Conserved strings in an Ising–XXZ model on a graph of six sites and six bonds

Each site has a spin ½ with Pauli matrices X, Y, Z, and a string is a product of these. Find the lowest eigenvalue E₀, and the next, of
  (a) H = −3Z₁Z₂ − 4Z₂Z₃ − 4Z₂Z₄ − 4Z₃Z₅ − 4Z₄Z₅ − 3Z₅Z₆ + 2X₅X₆ + 2Y₅Y₆ + 2X₁X₂ + 2Y₁Y₂
  (b) H = −2Z₁Z₂ − 2Z₂Z₃ − 2Z₂Z₄ − 2Z₃Z₅ − 2Z₄Z₅ − 2Z₅Z₆ + X₁X₂ + Y₁Y₂ + X₅X₆ + Y₅Y₆

Lower bounds are rounded down. Percentages come from the rounded numbers as printed.

(a) A sum Σ aP of mutually anticommuting strings squares to Σ a², so it is at least −√(Σ a²). Splitting the terms into such groups,
  2X₁X₂ − 4Z₂Z₃ ≥ −√(4 + 16) = −2√5
  2Y₁Y₂ − 4Z₂Z₄ ≥ −√(4 + 16) = −2√5
  −4Z₃Z₅ + 2X₅X₆ ≥ −√(16 + 4) = −2√5
  −4Z₄Z₅ + 2Y₅Y₆ ≥ −√(16 + 4) = −2√5
  −3Z₁Z₂ − 3Z₅Z₆ ≥ −6 (term by term)
and E₀ ≥ −6 − 8√5 ≥ −23.8886.

The independent strings q₁ = Z₁Z₂, q₂ = Z₃Z₄ and q₃ = Z₅Z₆ commute with each other and with every term, so each can be set to ±1. Since Z₂Z₄ = q₂·Z₂Z₃, Z₄Z₅ = q₂·Z₃Z₅, Y₅Y₆ = −q₃·X₅X₆, Y₁Y₂ = −q₁·X₁X₂, Z₁Z₂ = q₁, Z₅Z₆ = q₃,
  H = −3q₁ − 3q₃ + (−4 − 4q₂)Z₂Z₃ + (2 − 2q₁)X₁X₂ + (−4 − 4q₂)Z₃Z₅ + (2 − 2q₃)X₅X₆.
Here Z₂Z₃ and X₁X₂ anticommute, and Z₃Z₅ and X₅X₆ anticommute, while the two groups commute. In a sector both groups and their product are traceless, so each gives a square root with either sign.

Each row is a sector. Its lowest level is the constant, if any, minus the length of each vector of coefficients.
q₁ q₂ q₃ | constant | coefficients of Z₂Z₃, X₁X₂ | coefficients of Z₃Z₅, X₅X₆ | lowest level
+ + + | −6 | (−8, 0) | (−8, 0) | −22
+ + − | 0 | (−8, 0) | (−8, 4) | −8 − 4√5 ≈ −16.944
+ − + | −6 | (0, 0) | (0, 0) | −6
+ − − | 0 | (0, 0) | (0, 4) | −4
− + + | 0 | (−8, 4) | (−8, 0) | −8 − 4√5 ≈ −16.944
− + − | 6 | (−8, 4) | (−8, 4) | 6 − 8√5 ≈ −11.889
− − + | 0 | (0, 4) | (0, 0) | −4
− − − | 6 | (0, 4) | (0, 4) | −2

Each choice of the q's and of the roots' signs holds two states. So E₀ = −22, with two states. The next level is −8 − 4√5, and the gap is 14 − 4√5 ≈ 5.0557. The first bound was 8.6% too low.

(b) Grouping the terms,
  X₁X₂ − 2Z₂Z₃ ≥ −√(1 + 4) = −√5
  Y₁Y₂ − 2Z₂Z₄ ≥ −√(1 + 4) = −√5
  −2Z₃Z₅ + X₅X₆ ≥ −√(4 + 1) = −√5
  −2Z₄Z₅ + Y₅Y₆ ≥ −√(4 + 1) = −√5
  −2Z₁Z₂ − 2Z₅Z₆ ≥ −4 (term by term)
and E₀ ≥ −4 − 4√5 ≥ −12.9443.

Since Z₂Z₄ = q₂·Z₂Z₃, Z₄Z₅ = q₂·Z₃Z₅, Y₁Y₂ = −q₁·X₁X₂, Y₅Y₆ = −q₃·X₅X₆, Z₁Z₂ = q₁, Z₅Z₆ = q₃,
  H = −2q₁ − 2q₃ + (−2 − 2q₂)Z₂Z₃ + (1 − q₁)X₁X₂ + (−2 − 2q₂)Z₃Z₅ + (1 − q₃)X₅X₆.

q₁ q₂ q₃ | constant | coefficients of Z₂Z₃, X₁X₂ | coefficients of Z₃Z₅, X₅X₆ | lowest level
+ + + | −4 | (−4, 0) | (−4, 0) | −12
+ + − | 0 | (−4, 0) | (−4, 2) | −4 − 2√5 ≈ −8.472
+ − + | −4 | (0, 0) | (0, 0) | −4
+ − − | 0 | (0, 0) | (0, 2) | −2
− + + | 0 | (−4, 2) | (−4, 0) | −4 − 2√5 ≈ −8.472
− + − | 4 | (−4, 2) | (−4, 2) | 4 − 4√5 ≈ −4.944
− − + | 0 | (0, 2) | (0, 0) | −2
− − − | 4 | (0, 2) | (0, 2) | 0

Each choice of the q's and of the roots' signs holds two states. So E₀ = −12, with two states. The next level is −4 − 2√5, and the gap is 8 − 2√5 ≈ 3.5279. The first bound was 7.9% too low.